Second-order bounds on the quadrupole moment Θ_xx of alane

Alane, AlH₃, is trigonal planar, in the yz plane with one bond along z. It has Al–H = 1.59 Å. Ĥ is the Coulomb Hamiltonian of 6 electrons (10 more are frozen) in 7 orbitals: 3a₁′² 2e′⁴ of Hartree–Fock (RHF) in cc-pVDZ, and the 4 virtual combinations closest to the STO-3G space. Its rounded integrals define a finite-basis problem, not the continuum one. Energies are in Eh, with totals counted from E(RHF) = −243.632 Eh. The Fock levels are 3a₁′ −0.569 (52% on H), 2e′ −0.430 (70% on H), 2a₂″ 0.186 (100% on Al), 4a₁′ 0.353 (52% on Al) and 3e′ 0.524 (70% on Al). Percentages are uncertified weights of orbitals on sets of like atoms and, below, of vectors in excitations i → a of the RHF determinant (only the largest are listed).

ψ is the lowest of 152 ¹A₁ states (in C₂v), and A is the quadrupole moment Θ_xx, ½Σq(3x² − r²) over all charges q, about the centre of nuclear charge (in ea₀²). Operators are projected on these states. Enclose ⟨A⟩ in ψ with a width quadratic in the error of the trial states φ: configuration interaction truncated by excitation rank. A sharp floor under the second level may be used. Bounds are rounded outwards. Widths are taken from the printed bounds; other table entries, intermediate steps and diagnostics use unrounded values.

As exceptions, shares of the width and ratios quoted in the text come from the printed numbers. The bound s on the sine of φ's angle to ψ is rounded up.

The one-electron matrix of A has the rounded eigenvalues −2.39, −0.3, 0.73 (×2), 4.99, 5.21 (×2), and the nuclei and frozen electrons add −13.54. Filling the unrounded ones from either end with 3 pairs gives A₋ = −17.5 ≤ A ≤ A₊ = 17.3. The second ¹A₁ level (82% 2e′ → 4a₁′), rounded down, is β = 0.487. A verified Cholesky factorization of Ĥ − β plus a rank-one term proves that only ψ lies below it (this step needs the whole matrix, and is not timed below). Let E and a be the means in φ, r = (Ĥ − E)φ, σ = ‖r‖ and f = (A − a)φ. By Temple and Eckart, the sine of φ's angle to ψ is at most s = σ/√(σ² + (β − E)²).

For x ⊥ φ, subtracting [Ĥ, |x⟩⟨φ| − |φ⟩⟨x|] from A leaves ⟨A⟩ unchanged since ψ is an eigenstate (the hypervirial theorem). In φ, the mean becomes a′ = a − 2⟨r, x⟩ and the spread ρ = ‖f − Kx‖, where K is Ĥ − E projected off φ. Splitting ψ along and across φ then puts ⟨A⟩ between a′ ∓ 2sρ + s²(A∓ − a′ ∓ 2σ‖x‖), and solving Kx ≈ f removes the term linear in s.

CISDT has E = −0.0352 and σ = 0.03742, so s = 0.03742/√(0.03742² + 0.5222²) ≈ 0.0715. It has a = 5.079, ‖f‖ = 5.086 and ⟨r, f⟩ = −3.23×10⁻⁵. On f, K has mean 0.70054 and root mean square 0.70441, so the best multiple is x = (0.70054/0.70441²) f = 1.41 f, with ρ = 5.086×√(1 − (0.70054/0.70441)²) ≈ 0.53. With x minimizing ρ among m vectors f, Kf, …:
m | ms | ρ | ‖x‖ | a′ | 2sρ | lower | upper
0 | – | 5.09 | 0 | 5.079 | 0.727 | 4.2 | 5.9
1 | 0.3 | 0.533 | 7.18 | 5.079 | 0.0761 | 4.88 | 5.23
2 | 2 | 0.258 | 7.27 | 5.072 | 0.0369 | 4.91 | 5.18
4 | 2 | 0.0638 | 7.32 | 5.072 | 0.00912 | 4.94 | 5.15
8 | 3 | 0.00124 | 7.32 | 5.072 | 0.000177 | 4.95 | 5.14
16 | 4 | 1.91×10⁻⁷ | 7.32 | 5.072 | 2.73×10⁻⁸ | 4.95 | 5.14

At m = 4 the bounds are 5.072 − 0.00912 − 0.00511×(22.57 + 0.55) and 5.072 + 0.00912 + 0.00511×(12.23 + 0.55). The two terms in ρ are then 8.7% of the width, against 86% at m = 0. The last x is 50% 2e′ → 3e′ and 45% 3a₁′ → 4a₁′, and its largest contributions to a′ − a are −0.0017 (2e′⁴ → 4a₁′² 3e′²), −0.0014 (3a₁′² 2e′² → 4a₁′² 3e′²) and −0.0012 (3a₁′ 2e′³ → 4a₁′ 3e′³).

Diagonalization gives 5.0707, from which these errors are counted. Each row uses the first m within 15% of its best width, and the last column divides its width by 0.212, the distance from RHF's 5.283 to the uncertified true 5.071 (A₋ or A₊ marks a bound no better than that):
φ | dimension | σ | s | error of a | of the last a′ | width at m = 0 | m used | lower | upper | relative width
RHF | 1 | 0.205 | 0.388 | 0.21 | 0.027 | 15 | 2 | 0.9 | 7.9 | 33
CISD | 35 | 0.0427 | 0.0816 | 0.0088 | 0.0021 | 2.0 | 4 | 4.90 | 5.17 | 1.3
CISDT | 80 | 0.0374 | 0.0715 | 0.0082 | 0.00097 | 1.7 | 4 | 4.94 | 5.15 | 0.99
CISDTQ | 130 | 0.00399 | 0.00764 | 5.6×10⁻⁵ | 1.6×10⁻⁵ | 0.16 | 8 | 5.0693 | 5.0715 | 0.010
CISDTQ5 | 147 | 0.00296 | 0.00566 | 5.8×10⁻⁵ | 4.2×10⁻⁶ | 0.12 | 8 | 5.0699 | 5.0711 | 0.0057

From CISD to CISDTQ5, s falls 14-fold, the plain width 17-fold and the corrected one 220-fold. The RHF value, 5.28323, is first excluded by CISD, and CISDTQ5 proves that correlation in this space lowers ⟨A⟩ by 0.2121 to 0.2134 ea₀². ⟨A⟩ is positive, as RHF is the first to prove. Of the uncertified shift, −0.212, changes of occupation (chiefly 3a₁′ −0.018, 2e′ −0.044, 2a₂″ +0.004, 4a₁′ +0.030 and 3e′ +0.029) supply −0.068. The other −0.144 is off-diagonal, A_pq times the density matrix, with its largest terms from 3a₁′–4a₁′ (2×2.65×(−0.0208) ≈ −0.11) and 2e′–3e′ (4×2.15×(−0.00404) ≈ −0.035).

Changing Al–H from 1.59 Å, with new orbitals, CISDTQ5 gives:
Al–H | RHF | range | s | m | ρ | a′ | lower | upper
1.40 Å | 5 | [−15, 15.1] | 0.0034 | 8 | 0.00046 | 4.85171 | 4.85149 | 4.85184
1.90 Å | 5.93 | [−22.4, 21.3] | 0.015 | 8 | 0.0020 | 5.5212 | 5.5154 | 5.5245
2.10 Å | 6.37 | [−26.2, 24.3] | 0.026 | 8 | 0.0039 | 5.745 | 5.723 | 5.758
2.50 Å | 7.14 | [−35.1, 31.4] | 0.078 | 8 | 0.019 | 5.86 | 5.60 | 6.02

So ⟨A⟩ rises at each step up to 2.10 Å.